Free energy of a mixed-spin Heisenberg cluster of seven sites

Quantum spins a, b, d, e of size 3/2 and c, f, g of size 1/2 have H = ΣJ S·S′ = a·b + b·c + c·f + c·g + d·g + e·f + f·g. With ħ and Boltzmann's constant 1, bound F = −T ln Z at T = 1.

Bounds are rounded outwards (lower ones down, upper ones up), and the gaps between them come from the printed numbers.

There are 4⁴ × 2³ = 2048 states. With X = S(S + 1) = 15/4 and 3/4, the means mₙ of Hⁿ over them are m₁ = 0, m₂ = ΣJ²XX′/3 = ((15/4)² + 3×(3/4)×(15/4) + 3×(3/4)²)/3 = 129/16 and, with one triangle, cfg, m₃ = (2/3)ΣΠ(JX) − ΣJ³XX′/6 = (2/3)(27/64) − (387/16)/6 = −15/4. Exact integer traces give the next ones as 39201/256, −7155/32, 16668369/4096, −11652795/1024.

Adding angular momenta, b·(a + c) ≥ −9/2, f·(c + e + g) ≥ −7/4 and g·(c + d) ≥ −3/2, so H ≥ −31/4. Parallel spins give the ceiling 21/4.

Z/2048 is the mean over the spectrum of φ(x) = exp(−x), whose derivatives alternate in sign. A Gauss, Radau or Lobatto rule replaces the spectrum by a few weighted nodes with the same first K moments. It fixes none, one or both of those two ends as nodes, and the others are the roots of an orthogonal polynomial. By Hermite's remainder it overestimates Z if it has a node at −31/4, and otherwise underestimates it.
K = 2: Radau gives (129/1090) φ(−31/4) + (961/1090) φ(129/124) ≈ 274.8 + 0.3, so F ≥ −13.242.
   Radau gives (147/190) φ(−43/28) + (43/190) φ(21/4) ≈ 3.5935 + 0.0012, so F ≤ −8.904.
K = 3: Lobatto gives 0.05756 φ(−31/4) + 0.7825 φ(−175/348) + 0.1599 φ(21/4) ≈ 133.6 + 1.3 + 0.0008, so F ≥ −12.530.
   Gauss, from the roots of 688x² + 320x − 5547, gives 0.45919 φ(−3.0815) + 0.5408 φ(2.616) ≈ 10.006 + 0.040, so F ≤ −9.931.
K = 4: Radau, from the roots of 33296x² − 41640x − 209019, gives 0.02812 φ(−31/4) + 0.5614 φ(−1.957) + 0.4105 φ(3.208) ≈ 65.28 + 3.97 + 0.02, so F ≥ −11.863.
   Radau, from the roots of 10064x² + 30480x − 41521, gives 0.2847 φ(−4.048) + 0.6152 φ(1.019) + 0.1001 φ(21/4) ≈ 16.31 + 0.22 + 0.0005, so F ≤ −10.429.
K = 5: Lobatto, from the roots of 326728x² + 406710x − 1641067, gives 0.016391 φ(−31/4) + 0.39309 φ(−2.948) + 0.51156 φ(1.704) + 0.078959 φ(21/4) ≈ 38.05 + 7.50 + 0.09 + 0.0004, so F ≥ −11.446.
   Gauss, from the roots of x³ + 1.4139x² − 18.335x − 7.6498, gives 0.1671 φ(−4.862) + 0.5626 φ(−0.4081) + 0.2703 φ(3.856) ≈ 21.60 + 0.85 + 0.01, so F ≤ −10.736.
K = 6: Radau, from the roots of x³ − 0.80406x² − 15.561x + 6.2738, gives 0.010232 φ(−31/4) + 0.2639 φ(−3.768) + 0.51803 φ(0.3990) + 0.20779 φ(4.173) ≈ 23.75 + 11.43 + 0.35 + 0.003, so F ≥ −11.196.
   Radau, from the roots of x³ + 4.5167x² − 8.9380x − 20.451, gives 0.10151 φ(−5.4673) + 0.45942 φ(−1.5163) + 0.3785 φ(2.467) + 0.06052 φ(21/4) ≈ 24.040 + 2.093 + 0.032 + 0.0003, so F ≤ −10.889.

Twenty traces took 2 s. Gaps are relative to −T ln 2048 − F, which is 3.39 at the last row's midpoint, and some odd K are skipped.
K | F ≥ | F ≤ | gap
6 | −11.196 | −10.889 | 9.1%
7 | −11.085 | −10.966 | 3.5%
8 | −11.037 | −10.996 | 1.2%
9 | −11.022 | −11.009 | 0.38%
10 | −11.0163 | −11.0126 | 0.11%
12 | −11.01431 | −11.01408 | 0.0068%
14 | −11.0141764 | −11.0141670 | 0.00028%
15 | −11.0141702 | −11.0141687 | 4.4×10⁻⁵%
For the lower bound at K = 6, the bond-by-bond floor −39/4 gives −11.557, and the floor −7.28 from a certified diagonalization gives −11.132.

The susceptibility has χT = tr M²e^(−H/T)/Z, with M = ΣSᶻ. The same rules bound that trace, on the spectrum weighted by M², and it is divided by the opposite bound on Z. The mean of M² over all states is ΣX/3 = 23/4, that of M²H is (2/9)ΣJXX′ = 43/8, and higher powers of H give 3027/64, 11017/128, 882943/1024, 3354823/2048. With K = 12:
T | F ≥ | F ≤ | χT ≥ | χT ≤
4 | −31.518 | −31.517 | 4.491 | 4.492
2 | −17.211 | −17.210 | 3.545 | 3.546
1 | −11.015 | −11.014 | 2.516 | 2.518
1/2 | −8.75 | −8.72 | 1.73 | 1.97
1/4 | −8.10 | −7.87 | 0.55 | 4.66